Bottom of the lowest band, from local energies, in a one-dimensional lattice without a centre of inversion

A particle in the infinite continuum has H = −∇² + V, where

V = −1.5 C₁ − 1.5 C₂ + C₃ − 0.6 C₄
C₁ = cos x
C₂ = sin x
C₃ = sin 2x
C₄ = cos 3x

Here x is the position times the lattice's wave number b, and energies are in units of ħ²b²/2m. Bound the least energy E₀, which is measured from V's mean.

Bounds are rounded outwards (lower ones down, upper ones up). Percentages come from the printed numbers.

Term by term V ≥ −(1.5×1 + 1.5×1 + 1×1 + 0.6×1) = −4.6, and subdividing the cell proves V ≥ v = −2.12. To improve on E₀ ≥ −2.12, write H = (∇ + ∇S)†·(∇ + ∇S) + ε, with S real and periodic. Here ε = V + ∇²S − |∇S|² is the local energy of exp(−S). The first term is nonnegative and annihilates exp(−S), so min ε ≤ E₀ ≤ max ε (Barta).

Build S from C₁, C₂, C₃ and C₄. Each symmetrized wave C below has −∇²C = tC, so its coefficient in ∇Cᵢ·∇Cⱼ is that in CᵢCⱼ times (tᵢ + tⱼ − t)/2.

wave | t | size at most
C₁ | 1 | 1
C₂ | 1 | 1
C₃ | 4 | 1
C₄ | 9 | 1
C₅ = cos 2x | 4 | 1
C₆ = sin 3x | 9 | 1
C₇ = cos 4x | 16 | 1
C₈ = sin 4x | 16 | 1
C₉ = sin 5x | 25 | 1
C₁₀ = cos 6x | 36 | 1

C₁² = 1/2 + (1/2) C₅, so |∇C₁|² = 1/2 − (1/2) C₅
C₁C₂ = (1/2) C₃, so ∇C₁·∇C₂ = −(1/2) C₃
C₁C₃ = (1/2) C₂ + (1/2) C₆, so ∇C₁·∇C₃ = C₂ − C₆
C₁C₄ = (1/2) C₅ + (1/2) C₇, so ∇C₁·∇C₄ = (3/2) C₅ − (3/2) C₇
C₂² = 1/2 − (1/2) C₅, so |∇C₂|² = 1/2 + (1/2) C₅
C₂C₃ = (1/2) C₁ − (1/2) C₄, so ∇C₂·∇C₃ = C₁ + C₄
C₂C₄ = −(1/2) C₃ + (1/2) C₈, so ∇C₂·∇C₄ = −(3/2) C₃ − (3/2) C₈
C₃² = 1/2 − (1/2) C₇, so |∇C₃|² = 2 + 2 C₇
C₃C₄ = −(1/2) C₂ + (1/2) C₉, so ∇C₃·∇C₄ = −3 C₂ − 3 C₉
C₄² = 1/2 + (1/2) C₁₀, so |∇C₄|² = 9/2 − (9/2) C₁₀

For S = s₁C₁ + s₂C₂ + s₃C₃ + s₄C₄, ε has mean −0.5 s₁² − 0.5 s₂² − 2 s₃² − 4.5 s₄², and its terms include C₁ times −1.5 − s₁ − 2 s₂s₃, C₂ times −1.5 − s₂ − 2 s₁s₃ + 6 s₃s₄, C₃ times 1 − 4 s₃ + s₁s₂ + 3 s₂s₄ and C₄ times −0.6 − 9 s₄ − 2 s₂s₃.

The coefficients −1.5, −1.5, 0.25 and −1/15 would make ∇²S cancel V. Tuned for a term-by-term estimate, S = −0.8 C₁ − 0.82 C₂ + 0.41 C₃ + 0.007 C₄ gives
ε = −0.9926205 − 0.0276 C₁ − 0.00678 C₂ − 0.00122 C₃ + 0.0094 C₄ + 0.0006 C₅ − 0.656 C₆ − 0.353 C₇ − 0.01722 C₈ + 0.01722 C₉ + 0.0002205 C₁₀.
The waves add up to at most 1.0893 in size, so E₀ ≥ −2.082.

Tuned for the true minimum, S = −0.5 C₁ − 0.43 C₂ + 0.15 C₃ − 0.062 C₄ gives
ε = −0.279748 − 0.871 C₁ − 0.9758 C₂ + 0.69498 C₃ + 0.087 C₄ − 0.06045 C₅ − 0.15 C₆ + 0.048 C₇ + 0.07998 C₈ − 0.0558 C₉ + 0.017298 C₁₀.
Subdivision proves −1.118 ≤ ε ≤ 1.82 everywhere.

Since min ε is concave in S, it can be maximized numerically, and then proved by subdivision. The listed waves join S in order of their terms' sizes in the last ε above. The shortfall is measured from the upper end of −0.97627 ≤ E₀ ≤ −0.97626, which Ritz's method and a Schur complement give in 53 fully symmetric functions (the ground state is positive, so it has that symmetry).

waves in S | rounded coefficients of C₁, C₂, C₃, C₄ | E₀ ≥ | relative shortfall | time
C₁, C₂, C₃ and C₄ | −0.51, −0.43, 0.15, −0.062 | −1.106 | 13% | 18 ms
+ C₆, C₈ | −0.64, −0.59, 0.23, −0.050 | −1.061 | 8.7% | 21 ms
+ C₅, C₇, C₉, C₁₀ | −0.75, −0.77, 0.32, −0.015 | −0.9846 | 0.85% | 35 ms
+ 10 more from the previous row's ε | −0.79, −0.79, 0.34, −0.009 | −0.9797 | 0.35% | 64 ms

The dual of the first row minimizes the energy over densities subject only to the uncertainty relation ⟨−∇²⟩ ≥ (1/4) ⟨C₁⟩²/⟨1/2 − (1/2) C₅⟩ and those for other mixtures of C₁, C₂, C₃ and C₄. These means are uncertified:

mean of | relaxed density | ground state
C₁ | 0.50 | 0.45
C₂ | 0.32 | 0.41
C₃ | 0.024 | 0.052
C₄ | 0.26 | 0.11
−∇² | 0.26 | 0.32

Second-order perturbation theory gives −1.5²×(1/2)/1 − 1.5²×(1/2)/1 − 1²×(1/2)/4 − 0.6²×(1/2)/9 ≈ −2.395, which is provably too low, by about 145% of |E₀|.